The magnetization curve of the spin-3/2 Ising–Heisenberg sawtooth chain with single-ion anisotropy

Each cell n ∈ ℤ has spins aₙ and bₙ of length 3/2 (ħ = 1), and

H = H₀ − h Sᶻ_total, with H₀ = Σₙ [aₙ·bₙ + bₙ·aₙ₊₁ − 0.25 aᶻₙaᶻₙ₊₁ − (aᶻₙ)² − (bᶻₙ)²].

Bound M, the ground state's Sᶻ per cell, for h ≥ 0.

Bounds on energies, M and h are rounded outwards (lower ones down, upper ones up). Widths come from the printed bounds.

Let e(h) be the ground-state energy per cell. At h = 2.7, the translates of

K = 0.5 a₁·b₁ + 0.5 a₂·b₂ + b₁·a₂ − 0.25 aᶻ₁aᶻ₂ − (aᶻ₂)² − (bᶻ₁)² − 0.75 aᶻ₁ − 1.95 aᶻ₂ − 2 bᶻ₁ − 0.7 bᶻ₂

add up to H. The lowest sectors of K begin at −10.141 for total Sᶻ = 0 (44 states), −10.1941 for 1 (40), −10.191 for 2 (31) and −10.061 for 3 (20). So e(2.7) ≥ −10.195.

Below, L ≤ e comes in the same way from clusters of up to five spins, with the best added operator that cancels between translates. These are separate certificates, which are not printed, and L(2.7) = −10.04971 improves on the bound from K. A matrix-product state with ⟨H₀⟩ ≤ ε and magnetization m (both rounded safely) gives e ≤ U = ε − hm, rounded up. Reversing all spins shows that M ≥ 0 for h > 0. A ground state at h is a trial state at h′, so (h′ − h)M ≤ U(h) − L(h′), and the best h′ on each side gives the last column. A cluster certificate proves M = 3 for h > 3.649.

h | ε | m | U | L | proved M
0 | −10.0461 | 0 | −10.0461 | −10.0483 | within ±0.0014
0.3 | −10.0461 | 0 | −10.0461 | −10.0483 | 0 to 0.0016
0.6 | −10.0461 | 0 | −10.0461 | −10.0484 | 0 to 0.0018
0.9 | −10.0461 | 0 | −10.0461 | −10.0484 | 0 to 0.0021
1.2 | −10.0461 | 0 | −10.0461 | −10.0485 | 0 to 0.0025
1.5 | −10.0461 | 0 | −10.0461 | −10.0486 | 0 to 0.0031
1.8 | −10.0461 | 0 | −10.0461 | −10.0488 | 0 to 0.0041
2.1 | −10.0461 | 0 | −10.0461 | −10.049 | 0 to 0.0061
2.4 | −10.0461 | 0 | −10.0461 | −10.0493 | 0 to 0.013
2.7 | −10.0461 | 0 | −10.0461 | −10.04971 | 0 to 0.12
3 | −10.0461 | 0 | −10.0461 | −10.082 | 0 to 1.95
3.3 | −3.1751 | 2.2487 | −10.5958 | −10.629 | 1.71 to 2.63
3.6 | −1.1018 | 2.8514 | −11.3668 | −11.382 | 2.45 to 2.99
3.9 | −0.5625 | 3 | −12.2625 | −12.2625 | 3

The trial energy −10.0461 exceeds L(2.7) by at most 0.00361, so M ≤ 0.00361/(2.7 − h) below 2.7. For 0 < h ≤ 2.25, this keeps M within 0 to 0.0081. The trial state at h = 0 has, averaged over n, ⟨aₙ·bₙ⟩ = −2.621, ⟨bₙ·aₙ₊₁⟩ = −2.621, ⟨aᶻₙaᶻₙ₊₁⟩ = 2.083, ⟨(aᶻₙ)²⟩ = 2.142 and ⟨(bᶻₙ)²⟩ = 2.142.

At h = 1.5, the rows 0 and 2.7 give (−10.0483 + 10.0461)/1.5 ≤ M ≤ (−10.0461 + 10.04971)/1.2. That interval depends on the cluster (a run of sites in the order a₁, b₁, a₂, …) as follows. The row a₁…b₂ beats the −10.195 of K on the same cluster, because K has only simple weights and no other added operator.

best of up to three clusters of each length, by the sum of both L | L(0) | L(2.7) | M(1.5) | width, as a part of saturation | time
a₁b₁a₂ | −10.263 | −10.551 | 0 to 0.43 | 14% | 0.2 s
a₁…b₂ | −10.075 | −10.076 | 0 to 0.025 | 0.83% | 0.6 s
first table (up to 5 spins) | −10.0483 | −10.04971 | 0 to 0.0031 | 0.10% | 6 s

The rounded table can't prove an exactly flat plateau, but it limits how wide one can be. A state of magnetization M has ⟨H₀⟩ ≥ L + hM for every row of the first table. To be a ground state it must lie at or below every trial energy, which is possible only between the fields listed here for chosen values of M.

M | ⟨H₀⟩ ≥ | lowest h | highest h
0 | −10.0483 | 0 | (−3.1751 + 10.0483)/2.2487 ≤ 3.06
1 | −7.082 | (−7.082 + 10.0461)/1 ≥ 2.96 | (−3.1751 + 7.082)/(2.2487 − 1) ≤ 3.13
2 | −4.029 | (−4.029 + 10.0461)/2 ≥ 3.00 | (−3.1751 + 4.029)/(2.2487 − 2) ≤ 3.44